Anticommutation bounds for the Ising–Dzyaloshinskii–Moriya model on a ring of 7 with second-neighbour bonds

With Pauli matrices X, Y, Z on 7 sites, H is the sum of
−2ZᵢZⱼ + XᵢYⱼ − YᵢXⱼ on i–j = 1–2, 1–3, 1–6, 1–7, 2–3, 2–4, 2–7, 3–4, 3–5, 4–5, 4–6, 5–6, 5–7, 6–7
Bound its lowest eigenvalue E₀.

Bounds, including those on the stars' eigenvalues, are rounded outwards (lower ones down, upper ones up). Percentages come from the printed bounds.

The 42 terms alone give E₀ ≥ −14×2 − 28×1 = −56. If strings P anticommute in pairs, (Σ cP)² = Σ c². Split H into such groups, and add up their minima:
  −2Z₁Z₂ + X₁Y₃ − Y₁X₆ ≥ −√6
  X₁Y₂ − Y₁X₃ − 2Z₂Z₃ ≥ −√6
  −Y₁X₂ − 2Z₂Z₄ − Y₂X₇ ≥ −√6
  −2Z₁Z₃ − Y₂X₃ − Y₃X₅ ≥ −√6
  −2Z₁Z₆ + X₄Y₆ − Y₅X₆ ≥ −√6
  X₁Y₆ − 2Z₅Z₆ + X₆Y₇ ≥ −√6
  −2Z₁Z₇ + X₅Y₇ − Y₆X₇ ≥ −√6
  X₁Y₇ − 2Z₂Z₇ − Y₅X₇ ≥ −√6
  −Y₁X₇ + X₂Y₇ − 2Z₆Z₇ ≥ −√6
  X₂Y₃ + X₃Y₄ − 2Z₃Z₅ ≥ −√6
  X₂Y₄ + X₄Y₅ − 2Z₄Z₆ ≥ −√6
  −Y₂X₄ − 2Z₃Z₄ − Y₄X₅ ≥ −√6
  −Y₃X₄ − 2Z₄Z₅ − Y₄X₆ ≥ −√6
  X₃Y₅ + X₅Y₆ − 2Z₅Z₇ ≥ −√6
So E₀ ≥ −14×√6 ≥ −34.293.

Or split H into stars, each with half of each of one site's bonds. Their lowest eigenvalues are at least −4.001 for {1…7}, so E₀ ≥ −28.007.

From above, take a stabilizer state with Z₁Z₂ = Z₁Z₃ = Z₁Z₆ = Z₁Z₇ = Z₂Z₄ = Z₃Z₅ = +1. Then Z₂Z₃ = Z₁Z₂·Z₁Z₃ = +1, Z₂Z₇ = Z₁Z₂·Z₁Z₇ = +1, Z₃Z₄ = Z₁Z₂·Z₁Z₃·Z₂Z₄ = +1, Z₄Z₅ = Z₁Z₂·Z₁Z₃·Z₂Z₄·Z₃Z₅ = +1, Z₄Z₆ = Z₁Z₂·Z₁Z₆·Z₂Z₄ = +1, Z₅Z₆ = Z₁Z₃·Z₁Z₆·Z₃Z₅ = +1, Z₅Z₇ = Z₁Z₃·Z₁Z₇·Z₃Z₅ = +1 and Z₆Z₇ = Z₁Z₆·Z₁Z₇ = +1. The other 28 terms average 0, as each anticommutes with one of these (X₁Y₂ with Z₁Z₃, Y₁X₂ with Z₁Z₃, X₁Y₃ with Z₁Z₂, Y₁X₃ with Z₁Z₂, X₁Y₆ with Z₁Z₂, Y₁X₆ with Z₁Z₂, X₁Y₇ with Z₁Z₂, Y₁X₇ with Z₁Z₂, …). So E₀ ≤ −14×2 = −28.

Diagonalization certifies −28.00001 ≤ E₀ ≤ −27.99999. Relative to that upper bound, the groups are 22% off, the stars 0.025% and the stabilizer state <0.001%. A moment bound minimizes ⟨H⟩ requiring only ⟨O†O⟩ ≥ 0, for O in the span of 1 and:
  the 21 single Paulis (105 moments after symmetry): E₀ ≥ −47.724, 70% off
  the 42 terms, knowing only which anticommute (Lovász): E₀ ≥ −32.806, 17% off
  the terms, with their true products (490 moments): E₀ ≥ −28.0001, <0.001% off
  + all strings on a site or bond (1540 moments, 0.9 s): E₀ ≥ −28.0001, <0.001% off
  + products of touching terms (3052 moments, 12 s): E₀ ≥ −28.0001, <0.001% off
  + products of any two terms (4081 moments, 220 s): E₀ ≥ −28.0001, <0.001% off

Uncertified means of each type of term:
term | Lovász | last relaxation | a ground state
ZZ | 0.854 | 1.000 | 1.000
XY | −0.318 | 0.000 | 0.000
YX | 0.318 | 0.000 | 0.000